Order of two Bloch levels at S in an orthorhombic lattice with space group Pmmn

A particle in the infinite continuum has H = −∇² + V, with

V = −0.2 C₁ − 0.2 C₂ + 0.2 C₃
C₁ = sin x sin y
C₂ = sin y sin z
C₃ = sin x sin y cos z

The coordinates are the phases bᵢ·r of the cell's reciprocal basis, so ∇² = ∂x² + 0.75∂y² + 1.25∂z², with energies in units of ħ²b₁²/2m. Reciprocal vectors G = (h, j, l) have integer entries, and |G|² = h² + 0.75j² + 1.25l².

At Bloch vector k = (1/2, 1/2, 0), sector A is even under (x, y, z) → (x, −y + π, z), and odd under (−x + π, y, z). Sector B is odd under (−x + π, y, z) and (x, −y + π, z). Bound their lowest levels, E_A and E_B, and Δ = E_B − E_A.

Bounds are rounded outwards (lower ones down, upper ones up), and each term in a sum's upper bound is rounded up. Percentages and bounds on Δ come from the printed numbers.

Term by term V ≥ −(0.2×1 + 0.2×1 + 0.2×1) = −0.6, and subdividing the cell proves V ≥ v = −0.483.

Sector A has symmetrized waves of kinetic energy 0.4375, 1.6875, 1.6875, …, of which ten are needed.

function | kinetic energy t | mean square
f₁ = cos(x/2 + y/2) − sin(x/2 − y/2) | 0.4375 | 1
f₂ = cos(x/2 + y/2) cos z − sin(x/2 − y/2) cos z | 1.6875 | 1/2
f₃ = cos(x/2 + y/2) sin z − sin(x/2 − y/2) sin z | 1.6875 | 1/2
f₄ = sin(x/2 + 3y/2) − cos(x/2 − 3y/2) | 1.9375 | 1
f₅ = sin(3x/2 + y/2) + cos(3x/2 − y/2) | 2.4375 | 1
f₆ = sin(x/2 + 3y/2) sin z − cos(x/2 − 3y/2) sin z | 3.1875 | 1/2
f₇ = sin(x/2 + 3y/2) cos z − cos(x/2 − 3y/2) cos z | 3.1875 | 1/2
f₈ = sin(3x/2 + y/2) cos z + cos(3x/2 − y/2) cos z | 3.6875 | 1/2
f₉ = cos(3x/2 + 3y/2) + sin(3x/2 − 3y/2) | 3.9375 | 1
f₁₀ = cos(3x/2 + 3y/2) cos z + sin(3x/2 − 3y/2) cos z | 5.1875 | 1/2

C₁f₁ = −(1/4) f₁ − (1/4) f₄ + (1/4) f₅ − (1/4) f₉
C₂f₁ = (1/2) f₃ + (1/2) f₆
C₃f₁ = −(1/4) f₂ − (1/4) f₇ + (1/4) f₈ − (1/4) f₁₀
Vf₁ = 0.05 f₁ − 0.05 f₂ − 0.1 f₃ + 0.05 f₄ − 0.05 f₅ − 0.1 f₆ − 0.05 f₇ + 0.05 f₈ + 0.05 f₉ − 0.05 f₁₀

So f₁ has energy θ = 0.4375 + 0.05 = 0.4875, and squared couplings (after normalization) w₂ = 0.05²/2 = 0.00125, w₃ = 0.1²/2 = 0.005, w₄ = 0.05² = 0.0025, w₅ = 0.05² = 0.0025, w₆ = 0.1²/2 = 0.005, w₇ = 0.05²/2 = 0.00125, w₈ = 0.05²/2 = 0.00125, w₉ = 0.05² = 0.0025 and w₁₀ = 0.05²/2 = 0.00125. Orthogonal to f₁, H ≥ t + v ≥ 1.6875 − 0.483 = 1.2045. By the Schur complement, any E below 1.2045 with Σ w/(t + v − E) ≤ θ − E is a lower bound. At E = 0.47 the sum is 0.00625/0.7345 + 0.0025/0.9845 + 0.0025/1.4845 + 0.00625/2.2345 + 0.00125/2.7345 + 0.0025/2.9845 + 0.00125/4.2345 ≤ 0.0086 + 0.0026 + 0.0017 + 0.0028 + 0.0005 + 0.0009 + 0.0003 = 0.0174, and θ − E = 0.0175, so E_A ≥ 0.47. Temple's inequality, with variance Σw = 0.0225 and the second level at least 1.2045, gives 0.4875 − 0.0225/0.717 ≥ 0.456. V averages 0.05 in f₃, so f₁ + u f₃ has energy (0.4875 − 0.1 u + 0.86875 u²)/(1 + 0.5 u²), and u = 0.08 gives E_A ≤ 0.484.

Sector B starts at t = 0.4375, 1.6875, 1.6875, …, of which ten are needed.

function | t | mean square
g₁ = sin(x/2 + y/2) − cos(x/2 − y/2) | 0.4375 | 1
g₂ = sin(x/2 + y/2) sin z − cos(x/2 − y/2) sin z | 1.6875 | 1/2
g₃ = sin(x/2 + y/2) cos z − cos(x/2 − y/2) cos z | 1.6875 | 1/2
g₄ = cos(x/2 + 3y/2) − sin(x/2 − 3y/2) | 1.9375 | 1
g₅ = cos(3x/2 + y/2) + sin(3x/2 − y/2) | 2.4375 | 1
g₆ = cos(x/2 + 3y/2) cos z − sin(x/2 − 3y/2) cos z | 3.1875 | 1/2
g₇ = cos(x/2 + 3y/2) sin z − sin(x/2 − 3y/2) sin z | 3.1875 | 1/2
g₈ = cos(3x/2 + y/2) cos z + sin(3x/2 − y/2) cos z | 3.6875 | 1/2
g₉ = sin(3x/2 + 3y/2) + cos(3x/2 − 3y/2) | 3.9375 | 1
g₁₀ = sin(3x/2 + 3y/2) cos z + cos(3x/2 − 3y/2) cos z | 5.1875 | 1/2

C₁g₁ = (1/4) g₁ + (1/4) g₄ + (1/4) g₅ − (1/4) g₉
C₂g₁ = −(1/2) g₂ − (1/2) g₇
C₃g₁ = (1/4) g₃ + (1/4) g₆ + (1/4) g₈ − (1/4) g₁₀
Vg₁ = −0.05 g₁ + 0.1 g₂ + 0.05 g₃ − 0.05 g₄ − 0.05 g₅ + 0.05 g₆ + 0.1 g₇ + 0.05 g₈ + 0.05 g₉ − 0.05 g₁₀

Here θ = 0.4375 − 0.05 = 0.3875, and w₂ = 0.1²/2 = 0.005, w₃ = 0.05²/2 = 0.00125, w₄ = 0.05² = 0.0025, w₅ = 0.05² = 0.0025, w₆ = 0.05²/2 = 0.00125, w₇ = 0.1²/2 = 0.005, w₈ = 0.05²/2 = 0.00125, w₉ = 0.05² = 0.0025 and w₁₀ = 0.05²/2 = 0.00125. E must stay below 1.6875 − 0.483 = 1.2045. At E = 0.371 the sum is 0.00625/0.8335 + 0.0025/1.0835 + 0.0025/1.5835 + 0.00625/2.3335 + 0.00125/2.8335 + 0.0025/3.0835 + 0.00125/4.3335 ≤ 0.0075 + 0.0024 + 0.0016 + 0.0027 + 0.0005 + 0.0009 + 0.0003 = 0.0159, and θ − E = 0.0165, so E_B ≥ 0.371. Temple's inequality, with variance Σw = 0.0225, gives 0.3875 − 0.0225/0.817 ≥ 0.359. V averages −0.05 in g₂, so g₁ + u g₂ has energy (0.3875 + 0.1 u + 0.81875 u²)/(1 + 0.5 u²), and u = −0.08 gives E_B ≤ 0.384.

So far −0.113 ≤ Δ ≤ −0.086, which already puts B lower. Now let P project on a sector's n functions of least kinetic energy, listed above or not. Ritz's upper bound ignores the rest. Schur's lower bound keeps the couplings to them, but lowers V to −0.483 among them. Aronszajn's lowers W = V + 0.483 ≥ 0 to WP(PWP)⁻¹PW, and also bounds the second level, which Temple's inequality needs.

sector | n | Ritz (upper) | Schur | Aronszajn | Temple | (upper − best lower)/splitting | time
A | 1 | 0.488 | 0.470 | 0.470 | 0.456 | 18% | 4 ms
A | 3 | 0.4826 | 0.4747 | 0.4749 | 0.4671 | 7.6% | 3 ms
A | 7 | 0.4779 | 0.4763 | 0.4763 | 0.4740 | 1.6% | 4 ms
A | 17 | 0.4765851 | 0.4765770 | 0.4765770 | 0.4765412 | 0.0080% | 5 ms
A | 38 | 0.47657781 | 0.47657760 | 0.47657760 | 0.47657605 | 0.00021% | 7 ms
B | 1 | 0.388 | 0.371 | 0.372 | 0.359 | 16% | 2 ms
B | 3 | 0.3826 | 0.3735 | 0.3738 | 0.3659 | 8.7% | 2 ms
B | 7 | 0.3769 | 0.3750 | 0.3751 | 0.3722 | 1.8% | 2 ms
B | 17 | 0.375314 | 0.375303 | 0.375303 | 0.375258 | 0.011% | 4 ms
B | 38 | 0.37530412 | 0.37530389 | 0.37530389 | 0.37530212 | 0.00023% | 7 ms

Hence −0.10127392 ≤ Δ ≤ −0.10127348, and B is lower. Among all the levels at this k (uncertified), E_A is shared by bands 3 and 4 and E_B is shared by bands 1 and 2.

First-order perturbation theory gives Δ = −0.1. Second order gives 0.4875 − 0.00625/1.25 − 0.0025/1.5 − 0.0025/2 − 0.00625/2.75 − 0.00125/3.25 − 0.0025/3.5 − 0.00125/4.75 ≈ 0.47595 for A, which is provably too low, by about 0.62% of |Δ|. For B it gives 0.3875 − 0.00625/1.25 − 0.0025/1.5 − 0.0025/2 − 0.00625/2.75 − 0.00125/3.25 − 0.0025/3.5 − 0.00125/4.75 ≈ 0.37595, which is provably too high, by about 0.64% of |Δ|.

Against E_A ≈ 0.476578, at n = 7 the Ritz value, 0.477878, is 0.001300 too high and the Schur bound, 0.476384, is 0.000194 too low. The omitted part of the state has mean kinetic energy 4.1 and mean potential −0.03 (uncertified), where the bound assumes −0.483. Giving every omitted function the least of their kinetic energies, 3.6875, makes the Schur bound 0.476142, which multiplies its error by 2.2. Using the floor −0.6 instead makes the Schur bound 0.476325, which multiplies its error by 1.3.